Weighted clusters for the mixed-spin (1, 1/2) Heisenberg model on a modulated square lattice, J = (0.3, 1, 0.4)

Spins 1 (A sites) and 1/2 (B sites) sit on an infinite square lattice with a periodic pattern of couplings. Its 2D cell has three sites (A1, A2, B), and A2(0,1) is A2 shifted by (0,1) cells. Each cell's six bonds form three symmetry classes:
class 1, J₁ = 0.3: A1–B, A2–B (making three-site paths)
class 2, J₂ = 1: A1–A2(0,1), A1–A2(−1,1) (making chains)
class 3, J₃ = 0.4: A1–B(−1,0), A2–B(−1,0) (making three-site paths)
H = Σ J Sᵢ·Sⱼ counts each bond once, with ħ = 1. Bound the ground-state energy per site, e.

Bounds are rounded outwards (lower ones down, upper ones up). Unless stated otherwise, gaps and percentages come from the printed numbers.

Let c₁, c₂, c₃ be the means of ⟨S·S⟩ over each class. Then e = 0.2 c₁ + (2/3)c₂ + (4/15)c₃. Adding angular momenta shows c₁ + 2c₂ ≥ −7/2 on a three-arm star (A1, B, A2(0,1), A2(−1,1)), 2c₂ + c₃ ≥ −7/2 on a three-arm star (A1, B(−1,0), A2(0,1), A2(−1,1)) and c₁ + 2c₂ + c₃ ≥ −4 on a four-arm star (A1, B, B(−1,0), A2(0,1), A2(−1,1)). Multiplying by 1/15, 2/15 and 2/15 and summing gives e ≥ −1.2334.

Any state bounds e from above. These repeat a unit along the given cell vectors, perhaps with commuting or disjoint gates on top, so that interval arithmetic can evaluate them on the infinite lattice.
optimized unit | repeated by | e ≤
six unentangled spins | (1,0) (1,−2) | −0.9 + 10⁻⁶
six spins with 12 commuting gates exp(−iθSᶻSᶻ), one a bond, in local axes | (1,0) (1,−2) | −1.0799
two 11-site and two 1-site clusters | (3,−2) (1,2) | −1.0760
one 10-site and one 8-site cluster joined by four 3-site gates | (3,0) (1,−2) | −1.1113

For Anderson's cluster bound, spread one cell's total couplings, 0.6 for c₁, 2 for c₂ and 0.8 for c₃, over the matching terms in a cluster, to make an operator W. Averaged over its symmetry copies, ⟨W⟩ = 3e in the ground state, so e ≥ λ/3 for its lowest eigenvalue λ. The weights can be tuned, and other terms added with weights that cancel over equivalent places, since neither changes that average. These are six of 50 clusters tried with tuned weights, each the best trade-off of bound and simplicity in its size range, except V, picked as a weaker contrast:
I, A1 with its four neighbours: A1, A2(−1,1), A2(0,1), B(−1,0), B
II, A1 with its four neighbours and one further site: A1, A2(−1,1), A2(0,1), B(−1,0), B, A1(−1,0)
III, A1 with its four neighbours and three further sites: A1, A2(−1,1), A2(0,1), B(−1,0), B, A1(−1,0), A1(1,0), B(−1,1)
IV, a class-2 bond with its six neighbours and two further sites: A1, A2(0,1), A1(1,0), B, A2(−1,1), B(−1,1), B(−1,0), B(0,1), A1(−1,0), B(−2,1)
V, a square with four of its eight neighbours and two further sites: A1, B, A2, B(−1,0), A1(−1,0), A2(−1,0), A1(0,−1), A2(−1,1), B(0,−1), B(−1,1)
VI, A1 with its four neighbours and six further sites: A1, A2(−1,1), A2(0,1), B(−1,0), B, A1(−1,0), A1(1,0), A2, B(−1,1), A2(−1,0), B(−2,1)

The table has certified lower bounds on e, with the number of free weights in brackets. The gap is from a row's best bound to the best trial state's energy, relative to that energy's magnitude, 1.1113.
cluster | sites | bonds by class | equal weights | tuned weights | added pair terms | added four-site terms | gap | seconds
I | 5 | 1+2+1 | −1.2084 | −1.2084 (1) | −1.2073 (3) | none free | 8.6% | 0.1
II | 6 | 2+3+1 | −1.2620 | −1.2056 (3) | −1.2046 (8) | none free | 8.4% | 0.2
III | 8 | 3+4+3 | −1.2429 | −1.1991 (7) | −1.1930 (21) | −1.1928 (66) | 7.3% | 10
IV | 10 | 4+4+4 | −1.2056 | −1.1749 (9) | −1.1691 (34) | not run | 5.2% | 7
V | 10 | 6+4+2 | −1.2600 | −1.2484 (3) | −1.2406 (9) | −1.2406 (12) | 12% | 2
VI | 11 | 5+4+5 | −1.2075 | −1.1758 (11) | −1.1623 (42) | not run | 4.6% | 46
On VI, tuned weights close 33% of the gap from −1.2075 and added pair terms 14%. The 8 sites of III beat the 10 of V by 0.0478.

Number the sites of IV from 1 to 10. Each row's terms share its weight evenly.
for | terms | equal weight | mean in a ground state of that W | tuned weight
c₁ | 1–4 | 0.15 | −0.569 | 0.21
c₁ | 2–8 | 0.15 | −0.439 | 0.21
c₁ | 5–6 | 0.15 | −0.492 | 0.19
c₁ | 7–9 | 0.15 | −0.728 | −0.01
c₂ | 1–2 | 0.5 | −1.278 | 0.68
c₂ | 1–5 | 0.5 | −1.268 | 0.68
c₂ | 2–3 | 0.5 | −1.508 | 0.32
c₂ | 5–9 | 0.5 | −1.532 | 0.32
c₃ | 1–7 | 0.2 | −0.628 | 0.28
c₃ | 2–6 | 0.2 | −0.537 | 0.25
c₃ | 3–4 | 0.2 | −0.783 | 0.01
c₃ | 5–10 | 0.2 | −0.498 | 0.26
Equal weights let c₂ be −1.532 on 5–9 but −1.268 on the equivalent 1–5. Tuning gives these two terms the weights 0.32 and 0.68, and both means become −1.346 in a mixture of the tuned W's lowest states. For total Sᶻ = 1/2, 3/2, 5/2, 7/2, 9/2, W's lowest levels are −3.5247, −3.5247, −3.3964, −3.1679, −2.4538, and no other sector goes below the least of them. With these rounded weights, interval Cholesky factorization proves W ≥ −3.5247, so e ≥ −1.1749.

That optimum still tells apart operators that the lattice makes equivalent. Added terms equalize the sets (a), (b) and (c) in turn, each the best of up to four tried, using five of the 25 further free weights.
set | added terms | mean just before its turn | weight
(a) | S·S on 1–10 | 0.440 | −0.31
(a) | S·S on 2–7 | 0.483 | 0.13
(a) | S·S on 3–6 | 0.491 | 0.18
(b) | S·S on 4–9 | −0.570 | −0.03
(b) | S·S on 5–8 | −0.441 | 0.03
(c) | S·S on 1–8 | 0.451 | −0.16
(c) | S·S on 4–5 | 0.456 | 0.04
(c) | S·S on 6–9 | 0.464 | 0.12
The twelve earlier weights are now 0.25, 0.17, 0.19, −0.01, 0.69, 0.7, 0.3, 0.31, 0.34, 0.23, 0.01, 0.22. With this rounding, W ≥ −3.5086, so e ≥ −1.1696, a gain of 0.0053. With unrounded weights, the three steps bring 71%, 23% and 6% of the gain. The table's −1.1691 comes from a separate certificate, with all 34 free weights tuned to seven decimals.

The best lower bound is the table's entry for VI with added pair terms, whose certificate isn't printed. So −1.1623 ≤ e ≤ −1.1113, which is 0.2113 to 0.2623 below the unentangled state's −0.9. Quantum Monte Carlo on 924 sites at temperature 1/20 gives an uncertified −1.1292 ± 0.0003, 65% of the way from the lower bound to the upper.
uncertified mean | optimum of cluster VI | best trial state | difference × coefficient in e
c₁ | −0.5354 | −0.4634 | 0.0144
c₂ | −1.3576 | −1.3296 | 0.0187
c₃ | −0.5629 | −0.4960 | 0.0178
The last column adds up to 0.0509, which differs from cluster VI's gap of 0.0510 owing to rounding.

Retuning cluster IV, without added terms, at other values of J₃ gives these bounds, beside its uncertified means:
J₃ | e ≥ | c₁ | c₂ | c₃
−0.2 | −0.9975 | −0.42 | −1.39 | −0.10
0 | −1.0368 | −0.55 | −1.39 | −0.40
0.2 | −1.0989 | −0.57 | −1.37 | −0.52
0.6 | −1.2623 | −0.55 | −1.31 | −0.69
0.8 | −1.3589 | −0.52 | −1.28 | −0.75
1.2 | −1.5720 | −0.47 | −1.21 | −0.84
Used as a trial state at another J₃, the original ground state has energy e + ((2/3)c₃)(J₃ − 0.4), which can't be below that row's bound. Since e ≤ −1.1113, J₃ = 1.2 gives c₃ ≥ (−1.5720 + 1.1113)/(8/15) ≥ −0.864 and J₃ = −0.2 gives c₃ ≤ (−0.9975 + 1.1113)/(−0.4) ≤ −0.284.